Where the heavier nuclei go in He₂H₃⁶⁺ as a piece of the triangular lattice

Sites 1–5 are fixed in the xy plane at (0,1), (0,3), (1,0), (1,2) and (1,4), with x in units of 0.45 and y in units of 0.45√3. Arrangement I has He on 1 and 2; II has He on 1 and 3; III has He on 1 and 4; IV has He on 1 and 5; V has He on 3 and 4; VI has He on 3 and 5. The other sites hold protons. An electron in ℝ³ has H = −½Δ − Σ Zᵢ/rᵢ in atomic units, Zᵢ being the 5 charges and rᵢ its distances to them. How do I, II, III, IV, V and VI rank by the ground energy E, and by E + U with the nuclear repulsion U?

Bounds are rounded outwards (lower ones down, upper ones up). Differences and the percentage come from the printed bounds.

First, each one's point group, its repulsion, and the upper bound from an atomic orbital exp(−Zᵢrᵢ) on the best site:
I (C₂v): U = 8/0.9 + 6/√2.43 + 4/√5.67 + 1/√9.72 is in [14.73848, 14.73849]. Site 1 feels the potential 2/0.9 + 2/1.56 + 1/2.38 ≈ 3.92, and gives E ≤ −5.74.
II (Cs): U = 8/0.9 + 5/√2.43 + 4/√5.67 + 2/√9.72 is in [14.41773, 14.41774]. Site 1 feels the potential 3/0.9 + 1/1.56 + 1/2.38 ≈ 4.39, and gives E ≤ −6.13.
III (Cs): U = 9/0.9 + 6/√2.43 + 3/√5.67 + 1/√9.72 is in [15.42963, 15.42964]. Site 4 feels the potential 3/0.9 + 2/1.56 ≈ 4.62, and gives E ≤ −6.35.
IV (Cs): U = 7/0.9 + 5/√2.43 + 5/√5.67 + 2/√9.72 is in [13.72658, 13.72659]. Site 1 feels the potential 2/0.9 + 1/1.56 + 2/2.38 ≈ 3.70, and gives E ≤ −5.52.
V (Cs): U = 7/0.9 + 7/√2.43 + 3/√5.67 + 2/√9.72 is in [14.16966, 14.16967]. Site 4 feels the potential 2/0.9 + 3/1.56 ≈ 4.15, and gives E ≤ −5.96.
VI (C₂v): U = 6/0.9 + 5/√2.43 + 4/√5.67 + 4/√9.72 is in [12.83701, 12.83702]. Site 3 feels the potential 1/0.9 + 1/1.56 + 1/2.38 + 2/3.12 ≈ 2.81, and gives E ≤ −4.72.

By Lieb's monotonicity theorem, E can't fall if none of the 10 distances shrinks. No matching of equal nuclei does that for any two of I, II, III, IV, V and VI.

Write E = −k²/2. Relative to −½Δ + k²/2, each k/rᵢ has the eigenvalue 1/n on the nth shell of Sturmians (hydrogen orbitals with exponent k) about its site. Raising these to 1/(N+1) past shell N can only strengthen the attraction, and dropping them only weaken it, so finite matrices enclose E (Birman–Schwinger). The table has these enclosures, and how many of the 15 pairs they order.
N | I | II | III | IV | V | VI | by E | by E+U | time
2 | [−7.39, −4.58] | [−7.77, −4.87] | [−7.87, −5.14] | [−7.22, −4.15] | [−7.34, −4.48] | [−7.01, −3.76] | 0 | 0 | 70 ms
4 | [−6.45, −5.93] | [−6.75, −5.99] | [−7.03, −6.49] | [−6.06, −5.40] | [−6.38, −5.85] | [−5.61, −4.91] | 7 | 4 | 90 ms
6 | [−6.34, −6.19] | [−6.59, −6.34] | [−6.93, −6.79] | [−5.90, −5.72] | [−6.28, −6.14] | [−5.42, −5.22] | 13 | 11 | 0.2 s
8 | [−6.314, −6.255] | [−6.544, −6.454] | [−6.904, −6.847] | [−5.866, −5.793] | [−6.250, −6.197] | [−5.375, −5.298] | 15 | 12 | 0.6 s
11 | [−6.303, −6.278] | [−6.527, −6.493] | [−6.893, −6.869] | [−5.852, −5.822] | [−6.239, −6.216] | [−5.359, −5.328] | 15 | 14 | 5.1 s

N = 11 leaves open II/IV in E + U. The ground state is invariant under its point group, and the same shells give a floor ρ under the second invariant level. So an invariant Gaussian trial function with variance σ² has Temple's E ≥ ⟨H⟩ − σ²/(ρ − ⟨H⟩).
II: 410 functions (10 s) give E ≤ ⟨H⟩ ≤ −6.514780 and σ² ≤ 0.000354; with ρ = −4.81, E(II) ≥ −6.514780 − 0.000354/1.70478 ≥ −6.51499.
IV: 410 functions (10 s) give E ≤ ⟨H⟩ ≤ −5.840407 and σ² ≤ 0.000204; with ρ = −5.13, E(IV) ≥ −5.840407 − 0.000204/0.710407 ≥ −5.84070.

With the best bounds above, the differences in E are II − III in [0.354, 0.379], I − II in [0.211, 0.237], V − I in [0.039, 0.087], IV − V in [0.375, 0.399] and VI − IV in [0.481, 0.513]. So III < II < I < V < IV < VI. The widest enclosure is 2.1% of the least difference between III and VI, 1.51. Despite a smaller U, II binds the electron better than I. The single orbitals wrongly put V below I. The differences in E + U are IV − VI in [0.376, 0.409], II − IV in [0.01655, 0.01708], V − II in [0.027, 0.051], I − V in [0.481, 0.530] and III − I in [0.076, 0.126]. So VI < IV < II < V < I < III. II beats V although its nuclei repel more.